Slowest relaxation of a stirred mixture of 3 species

N particles react by
2A ⇌ 2C, k = 2 forward, 8 back
A + C ⇌ 2B, k = 9 forward, 2 back
B + C ⇌ 2C, k = 2 forward, 6 back
at rates k·nn′/N, or k·n(n − 1)/N for like reactants. Bound the master equation's least nonzero decay rate Δ, over all compositions, as N → ∞.

All bounds are rounded outwards (lower ones down, upper ones up). The percentage width comes from the printed bounds.

Write dp/dt = −Hp/N. Detailed balance holds at A:B:C = 2:3:1, so H is similar to a sum of positive terms hᵢⱼ, one for each pair of particles. Two particles: H = [[4,0,−16], [0,2,−12], [−4,−2,28]] on AA,BC,CC; H = [[9,−4], [−9,4]] on AC,BB; and H = 0 on any other pair. So a pair term has norm at most 31.178.

Upper bounds. The fractions obey a′ = −4a² − 9ac + 2b² + 16c², b′ = 18ac − 4b² − 2bc + 6c², c′ = 4a² − 9ac + 2b² + 2bc − 22c². Near an equilibrium, linear observables are eigenfunctions up to an error of order 1/√N, so each nonzero eigenvalue x of the linearized dynamics is at least Δ. Its matrix is minus the Jacobian. For example, by composition A:B:C,
2:3:1 has [[25,−12,−14], [−18,26,−42], [−7,−14,56]]/6, x(6x² − 107x + 434) = 0, so Δ ≤ 6.239.

Lower bounds. H² sums products of pair terms that coincide (≥ 0), share one particle (T) or are disjoint (R ≥ 0). If T + tR ≥ κH for n particles and some fixed t, averaging over the n-subsets of N particles gives T + tR(n − 3)/(N − 3) ≥ κH(N − 2)/(n − 2). For large N the left side is at most H², so Δ ≥ κ/(n − 2). For n = 3, κ is the least generalized eigenvalue away from the zero mode. On the class of connected states on which H acts:
AAA,AAB,AAC,ABB,ABC,ACC,BBB,BBC,BCC,CCC: H = [[12,0,0,0,0,−16,0,0,0,0], [0,4,0,0,0,0,0,0,−16,0], [0,0,22,−4,0,0,0,0,0,−48], [0,0,−18,4,0,0,0,0,0,0], [0,0,0,0,11,−12,−12,0,0,0], [−12,0,0,0,−2,46,0,−4,0,0], [0,0,0,0,−9,0,12,0,0,0], [0,0,0,0,0,−18,0,8,−12,0], [0,−4,0,0,0,0,0,−4,32,−36], [0,0,−4,0,0,0,0,0,−4,84]], T = [[96,0,0,0,0,−416,0,64,0,0], [0,0,0,0,0,0,0,0,−64,576], [0,0,434,−52,0,0,0,0,128,−3552], [0,0,−234,36,0,0,0,0,0,864], [0,0,0,0,108,−324,−120,48,0,0], [−312,0,0,0,−54,1298,24,−164,48,0], [0,0,0,0,−90,108,96,0,0,0], [216,0,0,0,36,−738,0,76,−120,432], [0,−16,96,0,0,72,0,−40,352,−3096], [0,16,−296,16,0,0,0,16,−344,4776]], κ = −16.89
That proves nothing.

Lower bounds on Δ as n grows. Knabe's version uses only the n-particle gap ε and the pair term's norm, and the other columns are κ/(n − 2):
n | largest matrix | gap ε of H ≥ | Knabe (ε − 31.178)/(n − 2) | t = 0 | t = 1 | t = 100 | seconds
3 | 10 | 0.3335 | none | fails (≈ −17) | fails (≈ −17) | fails (≈ −17) | 0.01
4 | 15 | 1.571 | none | fails (≈ −8.9) | fails (≈ −7.0) | fails (≈ −3.6) | 0.01
5 | 21 | 3.514 | none | fails (≈ −5.8) | fails (≈ −3.6) | 5.76 | 0.01
7 | 36 | 9.022 | none | fails (≈ −3.0) | fails (≈ −0.60) | 6.168 | 0.02
10 | 66 | 20.58 | none | fails (≈ −1.4) | 1.40 | 6.204 | 0.03
15 | 136 | 49.05 | 1.37 | fails (≈ −0.31) | 3.18 | 6.219 | 0.06
25 | 351 | 141.8 | 4.80 | 0.328 | 5.55 | 6.228 | 0.5

So 6.228 ≤ Δ ≤ 6.239, a width of 0.18% of the upper bound. A worst state (uncertified) at n = 25, t = 100 has mean composition 35:49:16%, against 33:50:17% for the best equilibrium above.